Casimir bounds for Cr₆Fe₃ as a tube of 3 stacked triangles

Sites 1, 2, 3, 7, 8, 9 are Cr³⁺ (s = 3/2); sites 4, 5, 6 are Fe³⁺ (s = 5/2). H = Σ J Sᵢ·Sⱼ over 15 bonds (model values, cm⁻¹):
J = 20 on 1–4, 2–5, 3–6, 4–5, 4–6, 4–7, 5–6, 5–8, 6–9
J = 8 on 1–2, 1–3, 2–3, 7–8, 7–9, 8–9
Bound E₀, the lowest of its 884,736 energies, by splitting H into solvable pieces.

Bounds are rounded outwards (lower ones down, upper ones up). Gaps, the slack and its shares come from the printed numbers.

If H is a sum of pieces, E₀ is at least the sum of their lowest eigenvalues. S(A) sums the spins on the sites A, so S(A)² = Σ s(s+1) + 2Σ Sᵢ·Sⱼ. Two such spins of sizes a and b, coupled to c (written a ⊗ b → c), have S(A)·S(B) = [c(c+1) − a(a+1) − b(b+1)]/2. Images are under the 12 symmetries generated by (2 3)(5 6)(8 9), (1 2)(4 5)(7 8) and (1 7)(2 8)(3 9).

Minimizing each bond, E₀ ≥ −6×8×(3/2)×(3/2 + 1) − 6×20×(3/2)×(5/2 + 1) − 3×20×(5/2)×(5/2 + 1) = −1335. That would need S₄·S(1,5,6,7) = −2×5.25 − 2×8.75 = −28, below its minimum −22.5.

A star is a site with some of its neighbours. A linear program shares the couplings among stars:
  10 S₄·S(1,5,6,7) ≥ −10×(5/2)×(8 + 1) = −225; likewise S₅·S(2,4,6,8) and S₆·S(3,4,5,9)
  4 S₁·S(2,3,4) ≥ −4×(3/2)×(11/2 + 1) = −39; likewise S₂·S(1,3,5), S₃·S(1,2,6), S₇·S(4,8,9), S₈·S(5,7,9) and S₉·S(6,7,8)
  6 S₄·S(1,7) ≥ −6×(5/2)×(3 + 1) = −60; likewise S₅·S(2,8) and S₆·S(3,9)
Pairs in several pieces get their full J: 2×4 = 8 on 1–2; 10 + 6 + 4 = 20 on 1–4; 2×10 = 20 on 4–5 (and pairs equivalent by symmetry). So E₀ ≥ −3×225 − 6×39 − 3×60 = −1089. No weights do better: ⟨Sᵢ·Sⱼ⟩ = −2.375 on 1–2, 1–3, 2–3, 7–8, 7–9, 8–9; −5 on 1–4, 2–5, 3–6, 4–7, 5–8, 6–9; −6.25 on 4–5, 4–6, 5–6 obeys all such inequalities at this energy. But it makes S(4,5,6)² = 26.25 + 2×(−3×6.25) = −11.25, below its minimum 0.75.

Adding triangles:
  4 S(1,2,3)² ≥ 4×(1/2)×(3/2) = 3; likewise S(7,8,9)²
  20 S₄·S(1,7) ≥ −20×(5/2)×(3 + 1) = −200; likewise S₅·S(2,8) and S₆·S(3,9)
  10 S(4,5,6)² ≥ 10×(1/2)×(3/2) = 7.5
Subtract the squares' s(s+1) terms, 24×3.75 + 30×8.75 = 352.5. So E₀ ≥ 2×3 − 3×200 + 7.5 − 352.5 = −939. Bicliques such as S(1,5)·S(2,4) gain nothing.

S(A)², S(B)² and S(A)·S(B) commute, so mixed pieces are solvable too, bonded or not:
  0.6 S(1,4,7)·S(2,3,5,6,8,9) + 4.95 S(1,4,7)² + 0.325 S(2,3,5,6,8,9)² is least at 1/2 ⊗ 0 → 1/2: 0.6×0 + 4.95×0.75 + 0.325×0 = 3.7125 [3 images]
  −2.35 S₁·S(5…9) + 0.55 S(5…9)² is least at 3/2 ⊗ 5/2 → 4: −2.35×3.75 + 0.55×8.75 = −4 [6 images]
  6.6 S₄·S(1,5,6,7) + 1.375 S(1,5,6,7)² is least at 5/2 ⊗ 6 → 7/2: 6.6×(−17.5) + 1.375×42 = −57.75 [3 images]
  −4.45 S₄·S(2,3,8,9) + 1.425 S(2,3,8,9)² is least at 5/2 ⊗ 3 → 11/2: −4.45×7.5 + 1.425×12 = −16.275 [3 images]
  −14.95 S₁·S₇ ≥ −14.95×(3/2)×(3/2) = −33.6375; likewise S₂·S₈ and S₃·S₉
Pairs in several pieces get their full J: 2.85 + 3×1.1 + 0.65 + 2×0.6 = 8 on 1–2; 9.9 + 6.6 + 2×1.1 + 2×0.65 = 20 on 1–4; 2.75 + 2×1.1 + 0.65 + 2×0.6 − 2.35 − 4.45 = 0 on 1–5; 9.9 + 2×2.85 + 2.75 + 2×0.65 − 2×2.35 − 14.95 = 0 on 1–7; 2.85 + 0.65 + 2×0.6 − 2×2.35 = 0 on 1–8; 2×6.6 + 2.75 + 2×1.1 + 0.65 + 2×0.6 = 20 on 4–5 (and pairs equivalent by symmetry). Subtract the squares' s(s+1) terms, 68.85×3.75 + 31.65×8.75 = 535.125. So E₀ ≥ 3×3.7125 − 6×4 − 3×57.75 − 3×16.275 − 3×33.6375 − 535.125 = −870.975.

Any state's mean energy bounds E₀ from above. A collinear state with 2, 4, 6, 8 down frustrates 1–3, 4–6, 7–9 and gives −2×125 − 6×75 − 4×18 + 2×18 + 125 = −611. In a coupled state Sᵢ acts as gᵢS(A) (projection theorem), with g = 1 at first. Joining A to B adds the energy K times the product S(A)·S(B), where K = Σ J gᵢgⱼ over the bonds between them:
  Align S(1,7) to 3: g = 1/2.
  Align S(2,8) to 3: g = 1/2.
  Align S(3,4,9) to 11/2: g = 3/11 for s = 3/2 and 5/11 for s = 5/2.
  S(1,7) with S(3,4,9), 3 ⊗ 11/2 → 5/2: product (8.75 − 12 − 35.75)/2 = −19.5, K = 2×8×(3/11)×(1/2) + 2×20×(5/11)×(1/2) = 124/11, energy −2418/11; g scales by (12 − 19.5)/8.75 = −6/7 and 13/7.
  S(1,3,4,7,9) with S₆, 5/2 ⊗ 5/2 → 1: product (2 − 8.75 − 8.75)/2 = −7.75, K = 2×20×(39/77) + 20×(65/77) = 260/7, energy −2015/7; g scales by 1/2 and 1/2.
  S(1,3,4,6,7,9) with S(2,8), 1 ⊗ 3 → 4: product (20 − 2 − 12)/2 = 3, K = 2×8×(−3/14)×(1/2) + 2×8×(39/154)×(1/2) = 24/77, energy 72/77; g scales by (2 + 3)/20 = 1/4 and 3/4.
  S(1,2,3,4,6,7,8,9) with S₅, 4 ⊗ 5/2 → 3/2: product (3.75 − 20 − 8.75)/2 = −12.5, K = 2×20×(3/8) + 20×(65/616) + 20×(1/8) = 1510/77, energy −18875/77.
So E₀ ≤ −2418/11 − 2015/7 + 72/77 − 18875/77 = −57894/77, with S = 3/2.

method | certified E₀ | relative gap to −823.10
15 bonds | ≥ −1335.00 | 62%
+ 57 stars | ≥ −1089.00 | 32%
+ 3 triangles | ≥ −939.00 | 14%
+ 6 bicliques | ≥ −939.00 | 14%
18 pieces as above | ≥ −870.98 | 5.8%
best mixed pieces found (0.1 s) | ≥ −870.21 | 5.7%
SDP, ⟨O†O⟩ ≥ 0 for O linear in the spins (6 moments, <0.1 s) | ≥ −1039.89 | 26%
SDP, O quadratic (80 moments, 0.1 s) | ≥ −841.93 | 2.3%
collinear | ≤ −611.00 | 26%
coupled | ≤ −751.87 | 8.7%
matrix-product state (80 multiplets kept, S = 1/2, 1 s) | ≤ −823.10 | 0

Uncertified ⟨Sᵢ·Sⱼ⟩, averaged over images, in the matrix-product state (coupled state in brackets): −1.30 (−0.87) on 1–2, −4.62 (−4.35) on 1–4, −3.45 (−3.14) on 4–5. The last split's slack, −823.1 + 870.975 = 47.875, divides among its pieces by how far their means in that state (from unrounded correlations) exceed their minima:
piece | mean | minimum | share with images
0.6 S(1,4,7)·S(2,3,5,6,8,9) + 4.95 S(1,4,7)² + 0.325 S(2,3,5,6,8,9)² | 10.7 | 3.7125 | 44%
−4.45 S₄·S(2,3,8,9) + 1.425 S(2,3,8,9)² | −12.8 | −16.275 | 22%
6.6 S₄·S(1,5,6,7) + 1.375 S(1,5,6,7)² | −55.1 | −57.75 | 17%
−2.35 S₁·S(5…9) + 0.55 S(5…9)² | −2.77 | −4 | 15%
−14.95 S₁·S₇ | −33.26 | −33.6375 | 2%